Raising a lower bound a few operators at a time: one C–H σ bond and one C–N π bond of thiazole, with one electron added

Thiazole (C₃H₃NS, SMILES c1cscn1, with its heavy atoms numbered from the left). Bond lengths in Å: C4–N 1.28; C4–H8 1.07. We keep 4 electrons in 4 atom-centred combinations of RHF/6-31G* orbitals, and freeze the other 40. They are 1 = sp(C4→H8), 2 = s(H8), 3 = p(C4), 4 = p(N).

Let a_p and b_p remove an up and a down electron from orbital p, and E_pq = a_p†a_q + b_p†b_q. Then H = Σ h_pq E_pq + ½ Σ (pq|rs) (E_pq E_rs − δ_qr E_ps) is defined by these rounded integrals, with h_pq = h_qp and (pq|rs) = (qp|rs) = (rs|pq). Any others are set to zero. That can drop small repulsion integrals. With that and the rounding, this H is only a model of the active space. Energies are in millihartree.
h11 = −1886, h22 = −1456, h33 = −1590, h44 = −1402, h12 = −450, h34 = −179
(11|11) = 839, (11|22) = 513, (11|33) = 579, (11|44) = 323, (22|22) = 813, (22|33) = 357, (22|44) = 234, (33|33) = 545, (33|44) = 341, (44|44) = 660
(12|12) = 15, (13|13) = 64, (14|14) = 2, (23|23) = 4, (34|34) = 7
(11|12) = 5, (11|34) = −12, (22|12) = 23, (22|34) = −4, (33|12) = −11, (33|34) = −2, (44|12) = −8
(13|14) = −6, (13|23) = 3

Here we add one electron, and keep the same orbitals and geometry.

E₀ is the lowest energy of this finite-basis H for N↑ = 3 up and N↓ = 2 down electrons. Write u_p = a_p†a_p and d_p = b_p†b_p for the occupations. ⟨H⟩ is linear in the moments, the expectation values of normal-ordered products, which make up the reduced density matrices (RDMs). As H is real, we can take the state to be real, so that a product and its adjoint have the same moment. Minimizing ⟨H⟩ over all values of the moments that meet a chosen set of necessary conditions is a semidefinite program, and gives a lower bound (the variational 2-RDM method, or bootstrap).

The N-representability conditions that we impose are:
- Sum rules: ⟨(N↑ − 3)X⟩ = ⟨(N↓ − 2)X⟩ = 0, where X is 1, a_p†a_q or b_p†b_q.
- Box bounds: a product of occupations has a moment between 0 and 1, and any other moment is within ±0.5.
- ⟨A†A⟩ ≥ 0 for each single operator A that is a product of one or two creators or annihilators.
- The square O†O has ⟨O†O⟩ ≥ 0 for every real combination O of the operators in a chosen basis, so that their moment matrix ⟨A†B⟩ is positive semidefinite. It has a block for each way of changing N↑ and N↓: a†a (with b†b and 1), a†b, b†a, aa, ba, bb, a†a†, a†b†, b†b†, a, b, a† and b†. Complete blocks give the P (pair), Q (hole pair) and G (particle–hole) conditions.

This H is small enough to diagonalize, so we do that first. To make a trial state, we take the main kets of the exact lowest state, and optimize and round their amplitudes. This trial state, which we don't normalize, gives an upper bound. In its kets, pq creates the singlet pair a_p†b_q† + a_q†b_p†, pp creates a_p†b_p†, and a lone p creates a_p†.
ψ = 50|12 44 3⟩ − 44|12 33 4⟩ + 43|11 44 3⟩ + 39|22 44 3⟩ − 38|22 33 4⟩ − 37|11 33 4⟩ + 3|13 44 2⟩ + |11 22 4⟩
Its energy is U ≈ −4824.489, and its correlation energy, counted from the determinant of its most occupied natural orbitals, is 15.0. The orbitals hold 1.02, 0.98, 1.45 and 1.55 electrons. By the gap we mean U minus the lower bound, and by a gain or loss a rise or fall of the lower bound. We also solve with complete blocks beforehand, and use that bound and E₀ to judge our progress and decide when to stop.

We start from an empty basis, and add 43 operators by a quick search that, after each solve, takes the candidate with the highest estimated gain per operator. That gives this basis:
Complete blocks: b
Block a†a: a3†a1, a4†a1, b2†b3, b2†b4, b4†b1, b4†b2
Block a†b: a1†b1, a1†b2, a2†b3, a2†b4, a3†b3
Block b†a: b1†a1, b1†a2, b2†a1, b2†a2, b3†a3
Block ba: b1a1, b2a1, b3a1, b2a2, b3a2
Block bb: b4b1, b4b2
Block a†a†: a2†a3†, a2†a4†
Block a†b†: all but a2†b3†, a2†b4†, a3†b2† and a4†b2†
Block a†: a1†, a2†
The bound is then −4839.17.

At each step we look for single operators or small groups that would rule out the current minimizer, and shortlist them, mainly by cheap estimates that use ψ. We try each candidate by solving again, and keep the one that raises the bound most per operator. Those that we show or work through are picked afterwards: the winner, and a sample that favours large gains and violations. Choices are made before rounding, and ties or very near ties are broken arbitrarily. Gains, losses and computed bounds follow from the rounded gaps, so a very small gain or loss shows as zero. Moments, matrix entries, weights and other diagnostics are each rounded from unrounded values, so they can disagree in the last digits, or show as zero when small. Numbers are computed in floating point unless they are called proved. Proved bounds are rounded outwards, and the windows between them come from the printed numbers, as do percentages. By the minimizer we mean the optimal moments, taken near their analytic centre if they aren't unique.

The dual solution is a certificate: it writes ⟨H⟩ as the bound plus nonnegative terms, such as weighted squares. A term's slack is its value in ψ, so the slacks add up to the gap and show where the bound, or ψ, falls short. In a tight certificate, an operator's square can therefore have a large weight only if the operator nearly annihilates ψ. A certificate's split into squares isn't unique, so squares that we quote in different places can come from different splits. If a square averages to −v at the minimizer, forcing it up to zero should raise the bound by about kv²/2, where k is its stiffness. A new operator often gains more than that, since it allows other squares too. One extra solve gives the stiffness of every square: 1/k = gᵀ(∇²Φ)⁻¹g, where g is the gradient of that average with respect to the independent moments, and Φ = −μ Σ log det is the interior-point solver's barrier, summed over the blocks and scalar inequalities, at the central path's point with μ = gap/200.

Step 1. The gap is 14.68. We try 47 candidates, and show 12.
(a) The minimizer has ⟨d2b3†b4⟩ = 0.5 (0.25 in ψ; coefficient −8 in ⟨H⟩, counting every term with this moment), ⟨d2⟩ = 0.51, ⟨d2d3⟩ = 0.29 and ⟨d2d4⟩ = 0.21. For O = b3†b2 + 0.9 b4†b2,
⟨O†O⟩ = [⟨d2⟩ − ⟨d2d3⟩] + 0.81[⟨d2⟩ − ⟨d2d4⟩] − 1.8⟨d2b3†b4⟩ = 0.22 + 0.24 − 0.90 = −0.44, against 0.009 in ψ.
Adding b3†b2 would give the enlarged matrix the lowest eigenvalue −0.30, whose eigenvector's square has stiffness 3.2, which suggests a gain of 0.14. It gains 3.73.
(b) The minimizer has ⟨u2d1⟩ = 0.306 (0.281 in ψ), ⟨d1⟩ = 0.493 (0.498 in ψ), ⟨u1d1⟩ = 0.199 and ⟨d1a1†a2⟩ = 0.252. For O = a2†b1 + 0.8 a1†b1,
⟨O†O⟩ = [⟨d1⟩ − ⟨u2d1⟩] + 0.64[⟨d1⟩ − ⟨u1d1⟩] − 1.6⟨d1a1†a2⟩ = 0.187 + 0.188 − 0.403 = −0.028, against 0.0022 in ψ.
Adding a2†b1 would give eigenvalue −0.028 and stiffness 240, so we expect 0.09. It gains 8.56.
(c) The minimizer has ⟨d1b3†b4⟩ = 0.00 (0.25 in ψ; coefficient −12 in ⟨H⟩), ⟨d3⟩ = 0.46, ⟨d4⟩ = 0.54, ⟨d1d3⟩ = 0.16, ⟨d1d4⟩ = 0.33 and ⟨b3†b4⟩ = 0.50. For O = b1†b4 − 0.9 b1†b3,
⟨O†O⟩ = [⟨d4⟩ − ⟨d1d4⟩] + 0.81[⟨d3⟩ − ⟨d1d3⟩] − 1.8[⟨b3†b4⟩ − ⟨d1b3†b4⟩] = 0.21 + 0.24 − 0.90 = −0.45, against 0.010 in ψ.
Adding b1†b3 and b1†b4 would give eigenvalue −0.35 and stiffness 2.4, so we expect 0.15. They gain 2.29, and separately they gain 0.90 and 0.09.
Gains from other candidates: a2†b2 → 8.29; a3†b4 → 4.39; a4†b4 → 0.26; b3†a1 and b4†a1 → 2.36; b4†a3 → 1.25; b4a1 → 2.10; b3a3 → 1.63; b3b2 → 2.76; b1†b3† and b1†b4† → 2.76.
We keep a2†b1, which moves an electron from sp(C4→H8) to s(H8) and flips its spin. The operator a2†b1 + a1†b1 puts an electron into the bonding combination of s(H8) and sp(C4→H8), φ2 + φ1 (where φ_p is orbital p), which already holds 0.99 up electrons. So its square averages to only 0.0044 in ψ, against 0.22 for a2†b1 alone. The new certificate has a2†b1 in the square of a2†b1 + 0.81 a1†b1 + 0.08 a1†b2 + …, with weight 485.

Step 2. The gap is 6.12. We try 43 candidates, and show 12.
Slack in each block or other part of the certificate, leaving out any that rounds to zero: box bounds 0.1, a†a 2.0, a†b 0.8, b†a 0.4, ba 0.1, bb 1.3, a†b† 1.4.
Terms with most slack, taking at most one from each block: the square of b4†b1 − 0.77 b4†b2 + 0.58 a4†a1 − 0.26 a3†a1 + … with weight 110 has 1.6; the square of b4b2 − 0.85 b4b1 with weight 103 has 1.3; the square of a1†b3† + 0.91 a1†b4† + 0.18 a3†b1† − 0.04 a4†b1† with weight 206 has 0.9.
(a) The minimizer has ⟨b1†b4†b3b2⟩ = 0 (0.25 in ψ; coefficient 0 in ⟨H⟩), ⟨d2b3†b4⟩ = 0.31 (0.25 in ψ; coefficient −8 in ⟨H⟩), ⟨d1d4⟩ = 0.32, ⟨d2d3⟩ = 0.27, ⟨d2d4⟩ = 0.23 and ⟨d4b1†b2⟩ = 0.27. For O = b4b2 − 0.7 b3b2 − 0.6 b4b1,
⟨O†O⟩ = ⟨d2d4⟩ + 0.49⟨d2d3⟩ + 0.36⟨d1d4⟩ − 1.4⟨d2b3†b4⟩ − 1.2⟨d4b1†b2⟩ + 0.84⟨b1†b4†b3b2⟩ = 0.23 + 0.13 + 0.12 − 0.43 − 0.32 + 0.00 = −0.27, against 0.020 in ψ.
Adding b3b2 would give eigenvalue −0.15 and stiffness 1.2, so we expect 0.01. It gains 0.02. The new minimizer satisfies this square mainly by moving ⟨b1†b4†b3b2⟩ from 0 to 0.29.
(b) The minimizer has ⟨d1b3†b4⟩ = 0.184 (0.25 in ψ; coefficient −12 in ⟨H⟩), ⟨d1d3⟩ = 0.181 (0.22 in ψ), ⟨d1⟩ = 0.497, ⟨d3⟩ = 0.457, ⟨d4⟩ = 0.54 and ⟨b3†b4⟩ = 0.491. For O = b1†b3† + 0.9 b1†b4†,
⟨O†O⟩ = [1 − ⟨d1⟩ − ⟨d3⟩ + ⟨d1d3⟩] + 0.81[1 − ⟨d1⟩ − ⟨d4⟩ + ⟨d1d4⟩] + 1.8[⟨d1b3†b4⟩ − ⟨b3†b4⟩] = 0.227 + 0.229 − 0.553 = −0.097, against 0.009 in ψ.
Adding b1†b3† and b1†b4† would give eigenvalue −0.056 and stiffness 26, so we expect 0.04. They gain 0.02.
(c) The minimizer has ⟨b1†b3†b4b2⟩ = 0 (0.24 in ψ; coefficient 0 in ⟨H⟩), ⟨d2⟩ = 0.50 and ⟨b1†b2⟩ = 0.49. For O = b4†b2 + 0.8 b3†b2 − 0.7 b4†b1,
⟨O†O⟩ = [⟨d2⟩ − ⟨d2d4⟩] + 0.64[⟨d2⟩ − ⟨d2d3⟩] + 0.49[⟨d1⟩ − ⟨d1d4⟩] − 1.6⟨d2b3†b4⟩ − 1.4[⟨b1†b2⟩ − ⟨d4b1†b2⟩] + 1.12⟨b1†b3†b4b2⟩ = 0.27 + 0.15 + 0.09 − 0.50 − 0.31 + 0.00 = −0.30, against 0.072 in ψ.
Adding b3†b2 would give eigenvalue −0.14 and stiffness 0.84, so we expect 0.01. It gains 0.80.
Gains from other candidates: b1†b4 → 0.01; b3†b1 → 0.00; b3†b1 and b3†b2 → 1.06; a2†b2 → 0.41; a3†b1 → 0.02; b4a1 → 0.00; b3b1 and b3b2 → 0.04; a1†a3† → 0.13; a1†a4† → 0.13.
We keep b3†b2, which moves an electron from s(H8) to p(C4). The operator b3†b2 + 1.1 b4†b2 puts an electron into the bonding combination of p(C4) and p(N), φ3 + 1.1φ4, which already holds 1.00 down electrons. So its square averages to only 0.0009 in ψ, against 0.27 for b3†b2 alone. The new certificate has b3†b2 in the square of a3†a1 − 0.41 b4†b2 − 0.4 b3†b2 − 0.19 b2†b3 + …, with weight 211.

Step 3. The gap is 5.32. We try 45 candidates, and show 11.
(a) The minimizer has ⟨a2†b4†b1a3⟩ = 0 (−0.008 in ψ; coefficient 0 in ⟨H⟩) and ⟨a1†b4†b2a3⟩ = 0.012 (0.008 in ψ; coefficient 0 in ⟨H⟩). For A = a3†b4, B = a1†b2 and C = a2†b1,
⟨A†A⟩ = ⟨d4⟩ − ⟨u3d4⟩ = 0.001
⟨A†B⟩ = −⟨a1†b4†b2a3⟩ = −0.012, ⟨B†B⟩ = ⟨d2⟩ − ⟨u1d2⟩ = 0.194
⟨A†C⟩ = −⟨a2†b4†b1a3⟩ = 0, ⟨B†C⟩ = −⟨a1†b1†b2a2⟩ = −0.205, ⟨C†C⟩ = ⟨d1⟩ − ⟨u2d1⟩ = 0.216
So O = A + 0.8B + 0.7C has ⟨O†O⟩ = −0.018, against 0.0002 in ψ.
Adding a3†b4 would give eigenvalue −0.0087 and stiffness 0.34, so we expect less than 0.01. It gains 0.35.
(b) The minimizer has ⟨b1†b4†b3b2⟩ = 0 (0.25 in ψ; coefficient 0 in ⟨H⟩), ⟨d1⟩ = 0.50, ⟨d2⟩ = 0.50, ⟨d1d3⟩ = 0.19, ⟨d2d3⟩ = 0.27, ⟨d2d4⟩ = 0.23, ⟨b1†b2⟩ = 0.49, ⟨d3b1†b2⟩ = 0.22 and ⟨d2b3†b4⟩ = 0.25. For O = b3†b2 + 0.7 b4†b2 − 0.6 b3†b1,
⟨O†O⟩ = [⟨d2⟩ − ⟨d2d3⟩] + 0.49[⟨d2⟩ − ⟨d2d4⟩] + 0.36[⟨d1⟩ − ⟨d1d3⟩] − 1.4⟨d2b3†b4⟩ − 1.2[⟨b1†b2⟩ − ⟨d3b1†b2⟩] + 0.84⟨b1†b4†b3b2⟩ = 0.230 + 0.132 + 0.112 − 0.350 − 0.324 + 0.000 = −0.200, against 0.020 in ψ.
Adding b3†b1 would give eigenvalue −0.14 and stiffness 0.68, so we expect 0.01. It gains 0.26.
Gains from other candidates: a4†a2 → 0.11; b1†b4 → 0.15; a2†b2 → 0.23; a4†b4 → 0.06; b4a2 → 0.00; b3b1 → 0.19; a1†a3† → 0.11; a1†a4† → 0.11; a2†b3† and a2†b4† → 0.29.
We keep a3†b4, which moves an electron from p(N) to p(C4) and flips its spin.

Step 4. The gap is 4.97. We try 45 candidates, and show 5.
The off-diagonal moments that lower the minimizer's energy most, relative to ψ, are ⟨a1†b1†b3a3⟩ = −0.007 (−0.003 in ψ; coefficient 128 in ⟨H⟩), ⟨u3a1†a2⟩ = 0.5 (0.492 in ψ; coefficient −28 in ⟨H⟩), ⟨a2†b3†b2a3⟩ = −0.016 (0.010 in ψ; coefficient 8 in ⟨H⟩) and ⟨u2b1†b2⟩ = 0.234 (0.237 in ψ; coefficient 46 in ⟨H⟩).
Gains from some candidates: a3†a2 → 0.21; a4†a2 → 0.11; b3†b1 → 0.06; a2†b3† and a2†b4† → 0.07; a3†b2† → 0.05.
A larger group can help where its members can't. So when progress is slow, we may also add many of a block's operators at once, and repeatedly drop those that the certificate needs least. Of the groups along the way that are small enough for one step (never over 14) and keep over 15% of the gain that the pruning starts with, we take the one that gains most per operator. Blocks that are hardly violated or lack fewer than four operators are left out. A dash means that the operators added gain too little to be worth pruning, or that pruning left no such group.
block | lowest eigenvalue if complete | missing operators | gain from all | group left by pruning | its gain | per operator
a†a | −0.42 | 26 | 4.68 | u1, a1†a2, a2†a1, u2, d1, d3 | 2.54 | 0.42
a†b | −0.24 | 9 | 0.52 | – | – | –
b†a | −0.24 | 11 | 0.05 | – | – | –
aa | −0.0011 | 6 | 0.01 | – | – | –
ba | −0.24 | 11 | 0.28 | – | – | –
bb | −0.14 | 4 | 0.06 | – | – | –
a†a† | −0.010 | 4 | 0.11 | – | – | –
a†b† | −0.24 | 4 | 0.23 | – | – | –
b†b† | −0.14 | 6 | 0.06 | – | – | –
We keep u1, a1†a2, a2†a1, u2, d1 and d3.

Step 5. The gap is 2.425. We try 50 candidates.
Terms with most slack: the square of a3†a1 − 0.75 a4†a1 − 0.59 b4†b1 + 0.55 b4†b2 + … with weight 155 has 0.6; the square of b4b2 − 0.92 b4b1 with weight 48 has 0.42; the square of b1†a1 + 0.89 b2†a1 + 0.61 b2†a2 + 0.42 b1†a2 + … with weight 99 has 0.35.
Off the diagonal, the energy is lowered most by ⟨a1†b1†b3a3⟩ = −0.009 (−0.003 in ψ; coefficient 128 in ⟨H⟩), ⟨a1†b3†b1a3⟩ = −0.016 (−0.010 in ψ; coefficient 128 in ⟨H⟩), ⟨a3†a4⟩ = 0.0012 (0.0000 in ψ; coefficient −358 in ⟨H⟩) and ⟨a2†b3†b2a3⟩ = −0.03 (0.01 in ψ; coefficient 8 in ⟨H⟩).
As a check, we then solve for each operator not yet in block a†a, with these gains: the constant → 0.016; a1†a3 → 0.251; a1†a4 → 0.023; a2†a3 → 0.054; a2†a4 → 0.001; a3†a2 → 0.513; u3 → 0.061; a3†a4 → 0.000; a4†a2 → 0.125; a4†a3 → 0.000; u4 → 0.131; b1†b2 → 0.130; b1†b3 → 0.029; b1†b4 → 0.178; b2†b1 → 0.266; d2 → 0.056; b3†b1 → 0.312; b3†b4 → 0.000; b4†b3 → 0.000; d4 → 0.017.
And for each not yet in block a†b: a1†b3 → 0.000; a1†b4 → 0.000; a2†b2 → 0.499; a3†b1 → 0.033; a3†b2 → 0.062; a4†b1 → 0.002; a4†b2 → 0.006; a4†b3 → 0.014; a4†b4 → 0.026.
And for each not yet in block ba: b4a1 → 0.000; b1a2 → 0.157; b4a2 → 0.000; b1a3 → 0.000; b2a3 → 0.000; b3a3 → 0.195; b4a3 → 0.178; b1a4 → 0.000; b2a4 → 0.000; b3a4 → 0.008; b4a4 → 0.006.
And for each not yet in block a†b†: a2†b3† → 0.032; a2†b4† → 0.001; a3†b2† → 0.065; a4†b2† → 0.097.
The best of these is also the best of our candidates. We keep a3†a2, which moves an electron from s(H8) to p(C4). The new certificate has a3†a2 in the square of a3†a2 − 0.92 b2†b3 + 0.77 b2†b4 + 0.28 a3†a1 + …, with weight 22, and its cross terms with a3†a2 supply −12 of the coefficient −28 of ⟨u3a1†a2⟩ in ⟨H⟩.

Step 6. The gap is 1.912. We try 50 candidates, and show 9.
(a) The minimizer has ⟨a1†b4†b3a2⟩ = 0 (0.26 in ψ; coefficient 0 in ⟨H⟩), ⟨u2⟩ = 0.48, ⟨d3⟩ = 0.454, ⟨d4⟩ = 0.55, ⟨u1u2⟩ = 0.00, ⟨d3d4⟩ = 0.00, ⟨b3†b4⟩ = 0.496 and ⟨d3a1†a2⟩ = 0.22. For O = d3 − 0.8 b3†b4 − 0.4 a1†a2,
⟨O†O⟩ = ⟨d3⟩ + 0.64[⟨d4⟩ − ⟨d3d4⟩] + 0.16[⟨u2⟩ − ⟨u1u2⟩] − 1.6⟨b3†b4⟩ − 0.8⟨d3a1†a2⟩ + 0.64⟨a1†b4†b3a2⟩ = 0.454 + 0.352 + 0.077 − 0.794 − 0.176 + 0.000 = −0.087, against 0.071 in ψ.
Adding b3†b4 would give eigenvalue −0.18 and stiffness 0.20, so we expect 0.003. It gains 0.000. The new minimizer satisfies this square mainly by moving ⟨a1†b4†b3a2⟩ from 0 to 0.25.
(b) The minimizer has ⟨a1†b4†b3a2⟩ = 0 (0.26 in ψ; coefficient 0 in ⟨H⟩) and ⟨a1†b3†b4a2⟩ = 0 (0.23 in ψ; coefficient 0 in ⟨H⟩). For A = a1†b3, B = a1†b4, C = a2†b3 and D = a2†b4,
⟨A†A⟩ = ⟨d3⟩ − ⟨u1d3⟩ = 0.23
⟨A†B⟩ = ⟨b3†b4⟩ − ⟨u1b3†b4⟩ = 0.24, ⟨B†B⟩ = ⟨d4⟩ − ⟨u1d4⟩ = 0.25
⟨A†C⟩ = −⟨d3a1†a2⟩ = −0.22, ⟨B†C⟩ = −⟨a1†b3†b4a2⟩ = 0, ⟨C†C⟩ = ⟨d3⟩ − ⟨u2d3⟩ = 0.23
⟨A†D⟩ = −⟨a1†b4†b3a2⟩ = 0, ⟨B†D⟩ = −⟨d4a1†a2⟩ = −0.27, ⟨C†D⟩ = ⟨b3†b4⟩ − ⟨u2b3†b4⟩ = 0.26, ⟨D†D⟩ = ⟨d4⟩ − ⟨u2d4⟩ = 0.30
So O = A − B + C − D has ⟨O†O⟩ = −1.0, against less than 0.01 in ψ.
Adding a1†b3 and a1†b4 would give eigenvalue −0.24 and stiffness 0.15, so we expect 0.004. They gain 0.002, though neither helps alone.
Gains from other candidates: b3†b1 → 0.258; b4†b3 → 0.000; a1†b4 → 0.000; b4a1 → 0.000; b4a1 and b4a2 → 0.000; a2†b3† → 0.031; a2†b3† and a2†b4† → 0.038.
We keep b3†b1, which moves an electron from sp(C4→H8) to p(C4). The operator b3†b1 + 1.1 b4†b1 puts an electron into the bonding combination of p(C4) and p(N), φ3 + 1.1φ4, which already holds 1.00 down electrons. So its square averages to only 0.0006 in ψ, against 0.27 for b3†b1 alone. The new certificate has b3†b1 in the square of b4†b1 − 0.86 a3†a1 + 0.67 b3†b1 + 0.11 b3†b2 + …, with weight 81, and its cross terms with b3†b1 supply −12 of the coefficient −28 of ⟨d3b1†b2⟩ in ⟨H⟩.

Step 7. The gap is 1.654. We try 50 candidates, and show 9.
add | lowest eigenvector of the enlarged matrix | eigenvalue −v | eigenvector's square in ψ | k | kv²/2 | gain
a1†a3 | 0.6 b4†b2 + 0.6 b3†b2 − 0.3 b4†b1 − 0.04 a1†a3 + … | −0.00078 | 0.0028 | 250000 | 0.076 | 0.144
b2†b1 | 0.6 d1 − 0.5 u2 + 0.5 b2†b1 − 0.4 a1†a2 + … | −0.0017 | 0.0011 | 58000 | 0.084 | 0.187
b3†b4 | 0.5 b3†b4 − 0.5 d3 + 0.4 a1†a2 + 0.4 a2†a1 + … | −0.19 | 0.027 | 0.17 | 0.003 | 0.004
b4†b3 | 0.5 u1 − 0.5 b4†b3 + 0.4 u2 − 0.4 a1†a2 + … | −0.13 | 0.047 | 0.25 | 0.002 | 0.000
a2†b2 | 0.6 a2†b2 − 0.5 a3†b3 + 0.5 a3†b4 + 0.3 a1†b1 + … | −0.0044 | 0.00013 | 29000 | 0.28 | 0.123
a4†b1 | 0.7 a4†b1 − 0.5 a2†b3 + 0.5 a2†b4 | −0.00044 | 0.000011 | 110000 | 0.011 | 0.027
b3a3 | 0.7 b2a1 − 0.6 b1a1 − 0.3 b2a2 − 0.03 b3a3 | −0.00048 | 0.00029 | 940000 | 0.11 | 0.136
a1†a4† | 0.7 a1†a4† + 0.7 a2†a4† | −0.0020 | 0 | 110000 | 0.22 | 0.166
a2†b3† | 0.7 a1†b3† + 0.5 a1†b4† + 0.5 a2†b3† + … | −0.10 | 0.023 | 0.27 | 0.001 | 0.009
We keep b2†b1, which moves an electron from sp(C4→H8) to s(H8).

Step 8. The gap is 1.467. We try 50 candidates, and show 11.
(a) The minimizer has ⟨a1†b4†b3a2⟩ = 0 (0.26 in ψ; coefficient 0 in ⟨H⟩). For A = a1†b3†, B = a1†b4† and C = a2†b3†,
⟨A†A⟩ = 1 − ⟨u1⟩ − ⟨d3⟩ + ⟨u1d3⟩ = 0.25
⟨A†B⟩ = −⟨b3†b4⟩ + ⟨u1b3†b4⟩ = −0.24, ⟨B†B⟩ = 1 − ⟨u1⟩ − ⟨d4⟩ + ⟨u1d4⟩ = 0.22
⟨A†C⟩ = −⟨a1†a2⟩ + ⟨d3a1†a2⟩ = −0.29, ⟨B†C⟩ = ⟨a1†b4†b3a2⟩ = 0, ⟨C†C⟩ = 1 − ⟨u2⟩ − ⟨d3⟩ + ⟨u2d3⟩ = 0.30
So O = A + 0.7B + 0.7C has ⟨O†O⟩ = −0.24, against 0.048 in ψ.
Adding a2†b3† would give eigenvalue −0.12 and stiffness 0.24, so we expect 0.002. It gains 0.415.
(b) The minimizer has ⟨a1†b4†b3a2⟩ = 0 (0.26 in ψ; coefficient 0 in ⟨H⟩). For A = a1†a2, B = b3†b4, C = d3 and D = u1,
⟨A†A⟩ = ⟨u2⟩ − ⟨u1u2⟩ = 0.47
⟨A†B⟩ = ⟨a1†b4†b3a2⟩ = 0, ⟨B†B⟩ = ⟨d4⟩ − ⟨d3d4⟩ = 0.54
⟨A†C⟩ = ⟨d3a1†a2⟩ = 0.20, ⟨B†C⟩ = ⟨b3†b4⟩ = 0.50, ⟨C†C⟩ = ⟨d3⟩ = 0.45
⟨A†D⟩ = ⟨a1†a2⟩ = 0.49, ⟨B†D⟩ = ⟨u1b3†b4⟩ = 0.26, ⟨C†D⟩ = ⟨u1d3⟩ = 0.23, ⟨D†D⟩ = ⟨u1⟩ = 0.53
So O = A + B − 0.9C − 0.8D has ⟨O†O⟩ = −0.42, against 0.069 in ψ.
Adding b3†b4 would give eigenvalue −0.19 and stiffness 0.14, so we expect 0.003. It gains 0.106.
Gains from other candidates: b3†b4 and b4†b3 → 0.354; b4†b3 → 0.000; a1†b3 and a1†b4 → 0.372; a1†b4 → 0.279; b3†a1 and b3†a2 → 0.254; b4a1 → 0.000; b4a2 → 0.000; a2†b4† → 0.000; a4†b2† → 0.054.
We keep a2†b3†, which puts a pair into s(H8) and p(C4). The operator a2†b3† + a1†b3† puts an electron into the bonding combination of s(H8) and sp(C4→H8), φ2 + φ1, which already holds 0.99 up electrons. So its square averages to only 0.0093 in ψ, against 0.29 for a2†b3† alone. The new certificate has a2†b3† in the square of a3†b1† + 0.46 a1†b3† + 0.38 a2†b3†, with weight 106.

Step 9. The gap is 1.052. We try 45 candidates, and show 9.
Slack by part: box bounds 0.04, single operators 0.01, a†a 0.67, a†b 0.02, b†a 0.03, ba 0.03, a†b† 0.25.
Terms with most slack: the square of a4†a1 − 0.62 a3†a1 + 0.51 b4†b1 − 0.28 b4†b2 + … with weight 161 has 0.27; the square of a3†b4† + 0.92 a3†b3† + 0.47 a2†b1† − 0.47 a4†b4† + … with weight 188 has 0.18.
Off the diagonal, the energy is lowered most by ⟨a1†b1†b3a3⟩ = −0.008 (−0.003 in ψ; coefficient 128 in ⟨H⟩), ⟨a1†b3†b1a3⟩ = −0.014 (−0.010 in ψ; coefficient 128 in ⟨H⟩) and ⟨a3†a4⟩ = 0.0009 (0.0000 in ψ; coefficient −358 in ⟨H⟩).
add | eigenvector | −v | in ψ | k | kv²/2 | gain
b1†b4 | 0.7 a3†a2 + 0.4 a3†a1 − 0.3 b2†b4 − 0.3 b1†b4 + … | −0.00074 | 0.0018 | 150000 | 0.041 | 0.070
d2 | 0.5 a1†a2 − 0.5 b2†b1 + 0.4 u2 + 0.3 d2 + … | −0.00049 | 0.00035 | 970000 | 0.12 | 0.163
b3†b4 | 0.6 a2†a1 + 0.5 b3†b4 − 0.4 d3 − 0.4 u2 + … | −0.13 | 0.012 | 0.11 | 0.001 | 0.003
a2†b2 | 0.6 a2†b2 − 0.5 a3†b3 + 0.4 a3†b4 − 0.3 a2†b1 + … | −0.0043 | 0.00014 | 22000 | 0.20 | 0.091
b3†a4 | 0.5 b2†a1 − 0.5 b1†a2 + 0.5 b1†a1 + 0.02 b3†a4 + … | −0.00021 | 0.00035 | 200 | <0.001 | 0.000
b4a2 | 0.7 b3a2 − 0.5 b3a1 − 0.5 b4a2 | −0.090 | 0.020 | 0.18 | 0.001 | 0.000
b3a3 | 0.7 b2a1 − 0.7 b1a1 − 0.2 b2a2 − 0.03 b3a3 | −0.00040 | 0.00024 | 1200000 | 0.10 | 0.097
a1†a3† | 0.7 a1†a3† − 0.7 a2†a3† + 0.3 a2†a4† | −0.0021 | 0 | 66000 | 0.15 | 0.132
a1†a4† | 0.7 a1†a4† + 0.7 a2†a4† | −0.0019 | 0 | 81000 | 0.15 | 0.131
We keep d2, which counts the down electrons in s(H8). The operator d2 − b2†b1 takes an electron from the antibonding combination of s(H8) and sp(C4→H8), φ2 − φ1, which holds only 0.007 down electrons. So its square averages to only 0.013 in ψ, against 0.50 for d2 alone. The new certificate has d2 in the square of a1†a2 + 0.97 u2 − 0.55 d1 − 0.52 b2†b1 + 0.22 d2 + …, with weight 335.

Step 10. The gap is 0.889. We try 43 candidates, and show 10.
add | eigenvector | −v | in ψ | k | kv²/2 | gain
a1†a3 | 0.6 b4†b2 + 0.5 b3†b2 − 0.4 b4†b1 − 0.05 a1†a3 + … | −0.0010 | 0.0011 | 300000 | 0.15 | 0.172
b1†b3 | 0.6 a3†a1 + 0.6 a3†a2 − 0.3 b1†b3 − 0.2 b4†b2 + … | −0.00076 | 0.00083 | 170000 | 0.049 | 0.100
b3†b4 | 0.6 a2†a1 + 0.5 b3†b4 − 0.4 d3 − 0.3 u2 + … | −0.13 | 0.012 | 0.090 | 0.001 | 0.000
a1†b4 | 0.7 a2†b4 − 0.5 a2†b3 + 0.5 a1†b4 | −0.11 | 0.019 | 0.12 | 0.001 | 0.000
a2†b2 | 0.6 a2†b2 − 0.5 a3†b3 + 0.4 a3†b4 − 0.3 a2†b1 + … | −0.0045 | 0.00009 | 23000 | 0.23 | 0.104
b3a3 | 0.7 b2a1 − 0.7 b1a1 − 0.2 b2a2 − 0.04 b3a3 | −0.00059 | 0.00037 | 880000 | 0.15 | 0.168
b2b1, b4b3 | 0.8 b2b1 + 0.6 b4b3 | −0.00046 | 0.000055 | 140000 | 0.015 | 0.024
a1†a4† | 0.7 a1†a4† + 0.7 a2†a4† | −0.0014 | 0 | 130000 | 0.13 | 0.138
a2†b4† | 0.6 a2†b4† + 0.6 a1†b3† + 0.5 a2†b3† + 0.4 a1†b4† + … | −0.14 | 0.013 | 0.088 | 0.001 | 0.038
a4†b2† | 0.7 a4†b2† + 0.7 a4†b1† − 0.2 a2†b3† + 0.1 a1†b4† + … | −0.0087 | 0.00047 | 0.39 | <0.001 | 0.048
We keep a1†a3, which moves an electron from p(C4) to sp(C4→H8).

Step 11. The gap is 0.717. We try 43 candidates, and show 6.
add | eigenvector | −v | in ψ | k | kv²/2 | gain
a1†a4 | 0.6 b4†b2 + 0.5 b3†b2 − 0.4 b2†b3 + 0.013 a1†a4 + … | −0.000072 | 0.00058 | 22000 | <0.001 | 0.016
a4†a2 | 0.7 a4†a2 + 0.5 b3†b1 + 0.3 b4†b1 − 0.2 a4†a1 + … | −0.0039 | 0.00018 | 0.10 | <0.001 | 0.082
b3†b4 | 0.6 a2†a1 + 0.5 b3†b4 − 0.4 d3 − 0.3 u2 + … | −0.13 | 0.013 | 0.073 | 0.001 | 0.000
a2†b2 | 0.6 a2†b2 − 0.5 a3†b3 + 0.4 a3†b4 − 0.3 a2†b1 + … | −0.0040 | 0.00007 | 22000 | 0.18 | 0.076
b3a3 | 0.7 b2a1 − 0.7 b1a1 − 0.2 b2a2 − 0.03 b3a3 | −0.00034 | 0.00019 | 1600000 | 0.092 | 0.110
a1†a4† | 0.7 a1†a4† + 0.7 a2†a4† | −0.0012 | 0 | 130000 | 0.094 | 0.086
We keep b3a3, which takes a pair from p(C4).

In tables, O combines the new operators, and perhaps some already in the basis, so that its square has a negative average at the minimizer.

Steps 12 and 13, showing only what we keep:
step | gap | add | O | ⟨O†O⟩ | in ψ | gain
12 | 0.607 | b1†b2 | d2 + 0.82 b1†b2 − 0.81 b2†b1 − 0.65 d1 − 0.28 u1 − 0.08 d3 | −0.00016 | 0.00087 | 0.082
13 | 0.525 | a1†a3† | a1†a3† − a2†a3† | −0.0023 | 0 | 0.096

With 18 operators added, the bound is −4824.918 and the gap is 0.429. We stop here, because little is left to gain in this way.

Gains from completing one block: a†a → 0.176; a†b → 0.177; b†a → 0.041; aa → 0.000; ba → 0.056; bb → 0.016; a†a† → 0.000; a†b† → 0.140; b†b† → 0.016.
Completing every block, which gives all of P, Q and G, would leave a gap of 0.165. Adding the T1 and T2 conditions as well, ⟨O†O + OO†⟩ ≥ 0 for every cubic O, would leave 0.154.

To see which of the first 12 choices still matter, we take each out of the final basis in turn:
operators | gain when added | loss if removed now
a2†b1 | 8.56 | 0.008
b3†b2 | 0.80 | 0.381
a3†b4 | 0.35 | 0.028
u1, a1†a2, a2†a1, u2, d1, d3 | 2.54 | 4.15
a3†a2 | 0.513 | 0.357
b3†b1 | 0.258 | 0.066
b2†b1 | 0.187 | 0.389
a2†b3† | 0.415 | 0.006
d2 | 0.163 | 0.362
a1†a3 | 0.172 | 0.032
b3a3 | 0.110 | 0.064
b1†b2 | 0.082 | 0.113

Call an orbital full if it holds over 1.5 electrons in ψ, empty if under 0.5, and otherwise half-full. This is what the bound loses when a whole class of operators is taken out of the basis, leaving aside the constant and any linear operators:
takes electrons from | puts them into | operators | loss
half-full | half-full | 25 | 244.5
half-full | full | 3 | 199.2
full | half-full | 3 | 4.86
half-full, half-full | – | 6 | 0.138
full, half-full | – | 2 | 0.000
– | half-full, half-full | 10 | 133.4
– | full, half-full | 5 | 131.0
– | full, full | 1 | 21.26

The sum-of-squares certificate for the conditions that we chose, rounded to rational numbers and verified in exact arithmetic, proves E₀ ≥ −4824.919. These are some of its main squares:
weight | operator | slack
360 | a1†b2† − 0.63 a2†b1† + 0.5 a1†b1† − 0.09 a2†b2† + … | 0.014
226 | u2 + 0.97 a1†a2 − 0.88 u1 − 0.73 a2†a1 + … | 0.060
200 | a2†b1† + 0.66 a2†b2† + 0.55 a1†b1† + 0.11 a3†b3† + … | 0.021
165 | b2a1 − 0.89 b1a1 − 0.3 b2a2 − 0.03 b3a3 | 0.030
163 | a2†b3 − 0.87 a2†b4 | 0.004
104 | b1†a2 − 0.93 b2†a1 + 0.85 b2†a2 − 0.78 b1†a1 + … | 0.013
To see why a1†b2† and a2†b1† go together, note that a1†b2†|12 44 3⟩ = a2†b1†|12 44 3⟩ and a1†b2†|13 44 2⟩ = −a2†b1†|12 44 3⟩. In ψ, |12 44 3⟩ and |13 44 2⟩ have amplitudes 50 and 3, so they cancel in a1†b2† − 0.94 a2†b1†. Its square averages to 0.0005 in ψ, against 0.28 for a1†b2† alone.

With the trial state, we have proved −4824.919 ≤ E₀ ≤ −4824.488, a window of 0.431, or 2.9% of ψ's correlation energy. Our earlier diagonalization gave E₀ ≈ −4824.643, so the lower bound is off by 0.276 and the upper by 0.155.